30 free fermions in a floor plan of eleven rectangles

A · · ·
B · C D
E F G H
I J K ·

The lettered columns are 2, 3, 1 and 3 wide, and the rows, from the top, 1, 3, 2 and 3 high. Spinless fermions fill the lowest 30 levels λₙ of the continuum −∇² in their union, which has hard walls. Bound each level and the total energy. How sharp is Yang's inequality?

Bounds are rounded outwards (lower ones down, upper ones up). Gaps and percentages come from the printed bounds.

With area 56, the Li–Yau bound on the sum is 2π×30²/56 ≥ 100.9. Cutting the region into rectangles, and freeing each side that isn't entirely wall, lowers every level. A rectangle's levels are π² times the sum of (half-waves/length)² along x and y:

piece | size | hard on | levels/π²
AB | 2×4 | left, right, top | (1/2)² + (1/8)² = 17/64; (1/2)² + (3/8)² = 25/64; (1/2)² + (5/8)² = 41/64; too high: (1/2)² + (7/8)² = 65/64
CD | 4×3 | left, right, top | (1/4)² + (1/6)² = 13/144; (1/2)² + (1/6)² = 5/18; (1/4)² + (1/2)² = 5/16; (1/2)² + (1/2)² = 1/2; (3/4)² + (1/6)² = 85/144; (1/4)² + (5/6)² = 109/144; too high: (3/4)² + (1/2)² = 13/16
EFGIJK | 6×5 | left, bottom | (1/12)² + (1/10)² = 61/3600; (1/4)² + (1/10)² = 29/400; (1/12)² + (3/10)² = 349/3600; (1/4)² + (3/10)² = 61/400; (5/12)² + (1/10)² = 661/3600; (1/12)² + (1/2)² = 37/144; (5/12)² + (3/10)² = 949/3600; (1/4)² + (1/2)² = 5/16; (7/12)² + (1/10)² = 1261/3600; (5/12)² + (1/2)² = 61/144; (7/12)² + (3/10)² = 1549/3600; (1/12)² + (7/10)² = 1789/3600; (1/4)² + (7/10)² = 221/400; (3/4)² + (1/10)² = 229/400; (7/12)² + (1/2)² = 85/144; (3/4)² + (3/10)² = 261/400; (5/12)² + (7/10)² = 2389/3600; too high: (3/4)² + (1/2)² = 13/16
H | 3×2 | right, bottom | (1/6)² + (1/4)² = 13/144; (1/2)² + (1/4)² = 5/16; (1/6)² + (3/4)² = 85/144; (5/6)² + (1/4)² = 109/144; too high: (1/2)² + (3/4)² = 13/16

Hard partitions raise every level:

piece | size | levels/π²
AB | 2×4 | (1/2)² + (1/4)² = 5/16; (1/2)² + (1/2)² = 1/2; (1/2)² + (3/4)² = 13/16; too high: 1 + (1/4)² = 17/16
CD | 4×3 | (1/4)² + (1/3)² = 25/144; (1/2)² + (1/3)² = 13/36; (1/4)² + (2/3)² = 73/144; (3/4)² + (1/3)² = 97/144; (1/2)² + (2/3)² = 25/36; (3/4)² + (2/3)² = 145/144; too high: (1/4)² + 1 = 17/16
EFGIJK | 6×5 | (1/6)² + (1/5)² = 61/900; (1/3)² + (1/5)² = 34/225; (1/6)² + (2/5)² = 169/900; (1/3)² + (2/5)² = 61/225; (1/2)² + (1/5)² = 29/100; (1/6)² + (3/5)² = 349/900; (1/2)² + (2/5)² = 41/100; (1/3)² + (3/5)² = 106/225; (2/3)² + (1/5)² = 109/225; (2/3)² + (2/5)² = 136/225; (1/2)² + (3/5)² = 61/100; (1/6)² + (4/5)² = 601/900; (5/6)² + (1/5)² = 661/900; (1/3)² + (4/5)² = 169/225; (2/3)² + (3/5)² = 181/225; (5/6)² + (2/5)² = 769/900; (1/2)² + (4/5)² = 89/100; (1/6)² + 1 = 37/36; 1 + (1/5)² = 26/25; too high: (5/6)² + (3/5)² = 949/900
H | 3×2 | (1/3)² + (1/2)² = 13/36; (2/3)² + (1/2)² = 25/36; too high: (1/3)² + 1 = 10/9

Crouzeix–Raviart levels μₙ on triangles of diameter at most h give 1/λₙ ≤ 1/μₙ + (0.1893h)² (Liu). This proves λ₃₂ ≥ 9.43, which lets the Lehmann–Goerisch method turn 31 piecewise polynomial Ritz functions into lower bounds. Level by level, there are four lower bounds and two upper ones:

n | ≥ cut | ≥ enclosing 9×9 box | ≥ Liu | ≥ Lehmann | ≤ Ritz | ≤ partitioned
1 | 0.167 | 0.243 | 0.641 | 0.64323 | 0.64324 | 0.669
2 | 0.715 | 0.609 | 0.960 | 0.96470 | 0.96471 | 1.492
3 | 0.891 | 0.609 | 1.409 | 1.41626 | 1.41627 | 1.714
4 | 0.891 | 0.974 | 1.743 | 1.75280 | 1.75281 | 1.854
5 | 0.956 | 1.218 | 2.082 | 2.09545 | 2.09547 | 2.676
6 | 1.505 | 1.218 | 2.413 | 2.42998 | 2.43000 | 2.863
7 | 1.812 | 1.584 | 2.583 | 2.60173 | 2.60174 | 3.085
8 | 2.535 | 1.584 | 2.926 | 2.94269 | 2.94270 | 3.565
9 | 2.601 | 2.071 | 2.944 | 2.96323 | 2.96324 | 3.565
10 | 2.621 | 2.071 | 3.494 | 3.52369 | 3.52370 | 3.828
11 | 2.741 | 2.193 | 3.742 | 3.77748 | 3.77749 | 4.047
12 | 3.084 | 2.436 | 3.911 | 3.94271 | 3.94273 | 4.650
13 | 3.084 | 2.436 | 4.102 | 4.13663 | 4.13665 | 4.782
14 | 3.084 | 3.046 | 4.381 | 4.42277 | 4.42279 | 4.935
15 | 3.457 | 3.046 | 4.644 | 4.69297 | 4.69299 | 5.004
16 | 3.855 | 3.168 | 4.777 | 4.82456 | 4.82458 | 5.966
17 | 4.180 | 3.168 | 5.520 | 5.59419 | 5.59424 | 6.021
18 | 4.246 | 3.533 | 5.597 | 5.66778 | 5.66781 | 6.591
19 | 4.904 | 3.533 | 5.838 | 5.91837 | 5.91843 | 6.649
20 | 4.934 | 3.899 | 6.231 | 6.31575 | 6.31583 | 6.854
21 | 5.452 | 4.142 | 6.316 | 6.40090 | 6.40097 | 6.854
22 | 5.650 | 4.142 | 6.572 | 6.66473 | 6.66490 | 7.249
23 | 5.825 | 4.508 | 6.821 | 6.91336 | 6.91354 | 7.414
24 | 5.825 | 4.508 | 6.942 | 7.04298 | 7.04315 | 7.940
25 | 5.825 | 4.873 | 7.324 | 7.43868 | 7.43891 | 8.020
26 | 6.322 | 4.873 | 7.409 | 7.52754 | 7.52781 | 8.434
27 | 6.439 | 4.995 | 7.864 | 8.00126 | 8.00158 | 8.784
28 | 6.549 | 4.995 | 8.139 | 8.29439 | 8.29501 | 9.939
29 | 7.470 | 5.483 | 8.520 | 8.67677 | 8.67787 | 10.144
30 | 7.470 | 5.483 | 8.732 | 8.89364 | 8.89596 | 10.265

Below, bracketing sums the cut and partitioned columns, and the finer Liu row and the last row sum theirs. The other rows are separate runs. Rows with a polynomial degree use Lehmann–Goerisch and Ritz, on meshes that are plain or graded towards the re-entrant corners. Liu's totals are compared with the last upper bound.

method | size | total ≥ | total ≤ | gap/upper | time
bracketing | 4 and 4 pieces | 115 | 166 | 31% | –
Liu, h = 0.79 | 736 edges | 121.8 | – | 17% | 0.1 s
Liu, h = 0.20 | 12160 edges | 144.5 | – | 1.4% | 2.8 s
degree 2 | 225 functions | no bound, as Ritz value 31 is 10.29 | 152.9 | – | 20 ms
degree 3 | 529 functions | no bound, as Ritz value 31 is 9.434 | 147.1 | – | 30 ms
degree 3, graded | 835 functions | 137.1 | 147.0 | 6.7% | 0.1 s
degree 5, graded | 3261 functions | 146.4812 | 146.4872 | 0.0041% | 0.4 s

In the plane, Yang's second inequality limits each level to three times the mean of those before it. For n = 2 to 30, the Ritz values make that at most 1.93, 2.42, 3.03, 3.59, 4.13, 4.66, 5.11, 5.57, 5.94, 6.41, 6.85, 7.27, 7.66, 8.07, 8.47, 8.84, 9.31, 9.74, 10.2, 10.6, 11.1, 11.5, 11.9, 12.3, 12.7, 13.0, 13.5, 13.9, 14.3. It comes closest at n = 17, where Lehmann's bound is 63% of the limit.